Band minimum with Rashba spin–orbit coupling, in a hexagonal lattice with plane group p6mm

A spin-½ particle in the infinite plane has H = p² + p₁σy − p₂σx + V, where p₁ and p₂ are the components of −i∇ along ∇x and across it (on the side of ∇y), and

V = 0.4 C₁ + 0.2 C₂
C₁ = cos x + cos y + cos(x − y)
C₂ = cos 2x + cos 2y + cos(2x − 2y)

The coordinates are the phases bᵢ·r of the cell's reciprocal basis, so ∇² = ∂x² + ∂x∂y + ∂y², with energies in units of ħ²b₁²/2m. Reciprocal vectors G = (h, j) have integer entries, and |G|² = h² + hj + j². Bound its least energy E₁ over all Bloch vectors.

Bounds are rounded outwards (lower ones down, upper ones up), and squared distances are rounded up. Percentages come from the printed numbers.

Term by term V ≥ −(0.4×3 + 0.2×3) = −1.8, and subdividing the cell proves V ≥ v = −0.901. First bound E₀, the least energy of p² + V, whose eigenfunction is positive and so fully symmetric.

function | t = p² | mean square
f₁ = 1 | 0 | 1
f₂ = cos x + cos y + cos(x − y) | 1 | 3/2
f₃ = cos(2x − y) + cos(x − 2y) + cos(x + y) | 3 | 3/2
f₄ = cos 2x + cos 2y + cos(2x − 2y) | 4 | 3/2
f₅ = cos(3x − 2y) + cos(3x − y) + cos(2x − 3y) + cos(2x + y) + cos(x − 3y) + cos(x + 2y) | 7 | 3
f₆ = cos 3x + cos 3y + cos(3x − 3y) | 9 | 3/2

C₁f₁ = f₂
C₂f₁ = f₄
Vf₁ = 0.4 f₂ + 0.2 f₄
C₁f₂ = (3/2) f₁ + f₂ + f₃ + (1/2) f₄
C₂f₂ = (1/2) f₂ + f₃ + (1/2) f₅ + (1/2) f₆
Vf₂ = 0.6 f₁ + 0.5 f₂ + 0.6 f₃ + 0.2 f₄ + 0.1 f₅ + 0.1 f₆

Orthogonal to f₁ and f₂, p² + V ≥ t + v ≥ 3 − 0.901 = 2.099. So E = −0.17 is a lower bound if the Schur complement of p² + V − E on f₁ and f₂ is nonnegative. Each other function lowers that by at most the product of its couplings over t + v − E, which leaves [[a, b], [b, c]], with
a = 0.17 − 0.06/3.269 ≥ 0.1516
c = 2.505 − 0.54/2.269 − 0.06/3.269 − 0.03/6.269 − 0.015/8.269 ≥ 2.242
|b| = |0.6 − 0.06/3.269| ≤ 0.5817
As a > 0 and ac ≥ b², E₀ ≥ −0.17. From above, f₁ + u f₂ has energy (1.2 u + 2.25 u²)/(1 + 1.5 u²), and u = −0.24 gives E₀ ≤ −0.145. More functions give −0.1649 ≤ E₀ ≤ −0.1648.

Without V the least energy is min [p² − |p|] = −0.25, so E₁ ≥ −1.151. Multiplying the minimizing spinor plane wave by that eigenfunction gives E₁ ≤ E₀ − 0.25 ≤ −0.414. Completing squares, H = (p₁ + 0.5σy)² + (p₂ − 0.5σx)² − 0.5 + V. A gauge field, even a matrix one, can't bring the kinetic energy below that of the spinor's modulus, so this diamagnetic inequality gives E₁ ≥ E₀ − 0.5 ≥ −0.665. Or give a share s of p² to the spin terms and the rest to V, and add the two parts' least energies. These rows include the best of s = 0.1, 0.2, …, 0.9:

s | spin part ≥ | lattice part ≥ | E₁ ≥
0.5 | −0.500 | −0.251 | −0.751
0.7 | −0.358 | −0.329 | −0.687
0.9 | −0.278 | −0.520 | −0.798

V's symmetries, with the spin turned to match, and time reversal leave 1/12 of the zone, a triangle with corners Γ = (0, 0), M = (1/2, 0) and K = (1/3, 1/3). Keep 74 spinor waves, and use H ≥ p² − |p| − 0.901 on the rest, with |p| ≥ |G| − max |k|, in a Schur complement at energy 0.4, to get a lower matrix. Cut the domain into cells, and let μ be the lower matrix's least eigenvalue at k, which is at most the lowest band there. For any point c, μ − |k − c|² is concave in k, so its least value at the corners bounds the whole cell. With rounded entries, eight triangles give E₁ ≥ −0.514:

corners | μ there | c | squared distance to c | least difference
Γ, M, (1/6, 1/6) | −0.345, −0.472, −0.461 | (0.36, 0.04) | 0.146, 0.016, 0.029 | −0.491
(1/6, 1/6), (1/3, 1/12), (1/4, 1/4) | −0.461, −0.478, −0.499 | (1/4, 1/4) | 0.021, 0.021, 0 | −0.499
(1/4, 1/4), (1/3, 1/12), (1/3, 5/24) | −0.499, −0.478, −0.502 | (0.32, 0.22) | 0.004, 0.018, 0.001 | −0.503
(1/4, 1/4), (1/3, 5/24), K | −0.499, −0.502, −0.511 | (0.32, 0.32) | 0.015, 0.012, 0.001 | −0.514
(1/3, 1/12), (5/12, 1/6), (1/3, 5/24) | −0.478, −0.500, −0.502 | (0.36, 0.2) | 0.018, 0.003, 0.001 | −0.503
(1/3, 1/12), M, (5/12, 1/6) | −0.478, −0.472, −0.500 | (5/12, 1/6) | 0.021, 0.021, 0 | −0.500
(1/3, 5/24), (3/8, 1/4), K | −0.502, −0.508, −0.511 | (0.33, 0.31) | 0.011, 0.003, 0.001 | −0.513
(1/3, 5/24), (5/12, 1/6), (3/8, 1/4) | −0.502, −0.500, −0.508 | (3/8, 1/4) | 0.006, 0.006, 0 | −0.508

Ritz's value at K gives E₁ ≤ −0.51060. The slack is the distance to the best upper bound, as a share of E₀ − E₁ ≈ 0.346. Now bisect the worst cell repeatedly, each half keeping its parent's bound if that is better. Here the corner values and distances aren't rounded.

method | E₁ ≥ | slack | time
diamagnetic | −0.665 | 45% | –
sharing, s = 0.7 | −0.687 | 51% | –
one triangle | −0.532 | 6.2% | 8 ms
eight triangles | −0.51159 | 0.29% | 85 ms
30 triangles | −0.51073 | 0.038% | 0.3 s

So −0.51073 ≤ E₁ ≤ −0.51060. At Γ the band is at least −0.345, so the minimum isn't there. The spin terms gain between 1.38 and 1.39 times what they do without V. At other couplings:

spin–orbit terms times | E₀ − E₁ | without V | a near-best k
0.5 | [0.074, 0.075] | 0.063 | (0.16, 0.15)
1 | [0.345, 0.346] | 0.250 | (0.33, 0.33)
1.5 | [0.697, 0.698] | 0.563 | (0.13, 0.09)